An exciton in a polarizable monolayer in a magnetic field

The Rytova–Keldysh attraction with screening length r₀ = 0.5 is v = ∫₀^∞ e^(−t) dt/√(r² + 0.25t²). In excitonic units the relative motion in the continuum plane has H = −½∇² + V, with V = −v + 0.005r² for equal masses and zero pseudomomentum in a field B = 0.2. Enclose E, the second level with angular momentum m = 0.

Bounds are rounded outwards (lower ones down, upper ones up), and coefficients so as to lower each tangent and raise the parabola. Gaps and percentages come from the printed numbers.

Near 0, v ≈ 2 ln(0.5615/r) + 4r, and far out v ≈ 1/r − 0.25/r³. Since V ≥ −1/r, the Coulomb level with one node, n = 3/2, gives E ≥ −1²/(2·1.5²) = −2/9. V is convex in 1/r, so it lies above its tangent at r = 2.2, 0.0442 − 1.006/r. Hence E ≥ 0.0442 − 1.006²/(2·1.5²) ≥ −0.1807. V is concave in r², so it lies below the parabola −0.3137 + 0.009674r² that touches at r = 4.7. Its frequency is ω = √0.019348, so E ≤ −0.3137 + 3ω ≤ 0.1036.

Some values, each from the unrounded v:
r | r·v | V | tangent | parabola
0.1 | 0.379 | −3.79 | −10.0 | −0.314
0.4 | 0.705 | −1.76 | −2.47 | −0.312
0.9 | 0.865 | −0.957 | −1.07 | −0.306
2 | 0.955 | −0.457 | −0.459 | −0.275
3 | 0.977 | −0.281 | −0.291 | −0.227
4 | 0.986 | −0.167 | −0.207 | −0.159
6 | 0.993 | 0.0144 | −0.123 | 0.0346
9 | 0.997 | 0.294 | −0.0676 | 0.470
20 | 0.999 | 1.95 | −0.00610 | 3.56

Temple's E ≥ ⟨H⟩ − variance/(ρ − ⟨H⟩) needs a floor ρ under all but two levels of m = 0. The tangent at r = 4.1, with n = 5/2, gives 0.2462 − 1.652²/(2·2.5²) ≥ 0.0278. Counting nodes in a staircase below V gives ρ = 0.207.

Lehmann's and Ritz's bounds from (1 + αr)exp(−αr), with a geometric sequence of α chosen afresh in each row. The moments (uncertified) are Ritz's, and the variance is that of the mixture with the highest Temple bound. Gaps are relative to the last ⟨v⟩.
functions | first α | ratio | ⟨r⟩ | ⟨v⟩ | variance | lower | upper | gap/⟨v⟩ | seconds, given the α
2 | 0.75 | 1.3 | 3.91 | 0.357 | 0.0096 | −0.092 | −0.054 | 0.10 | 0.04
3 | 0.46 | 1.5 | 3.69 | 0.379 | 0.0098 | −0.091 | −0.056 | 0.093 | 0.02
4 | 0.9 | 1.3 | 3.71 | 0.376 | 0.0024 | −0.0662 | −0.0576 | 0.023 | 0.03
6 | 1 | 1.3 | 3.68 | 0.378 | 7.4e-4 | −0.0606 | −0.0578 | 0.0074 | 0.03
9 | 0.5 | 1.5 | 3.70 | 0.377 | 3.3e-4 | −0.05851 | −0.05781 | 0.0019 | 0.04
13 | 0.7 | 1.3 | 3.69 | 0.377 | 9.0e-5 | −0.05813 | −0.05798 | 4.0e-4 | 0.06
18 | 0.4 | 1.3 | 3.69 | 0.377 | 8.5e-6 | −0.058025 | −0.057994 | 8.2e-5 | 0.2

So −0.058025 ≤ E ≤ −0.057994. Half of the variance comes from r < 0.095 with two functions, and from r < 0.0027 with 18. Relative to ⟨v⟩, the earlier lower bounds fall short of the best upper one by 44% (Coulomb) and 33% (tangent).

Varying r₀:
r₀ | tangent | parabola | lower | upper
0.175 | −0.1962 | 0.1017 | −0.10422 | −0.10378
0.35 | −0.1887 | 0.1025 | −0.07595 | −0.07569
0.5 | −0.1807 | 0.1036 | −0.05803 | −0.05799
0.7 | −0.1693 | 0.1055 | −0.03915 | −0.03906
1.4 | −0.1347 | 0.114 | 0.00647 | 0.00651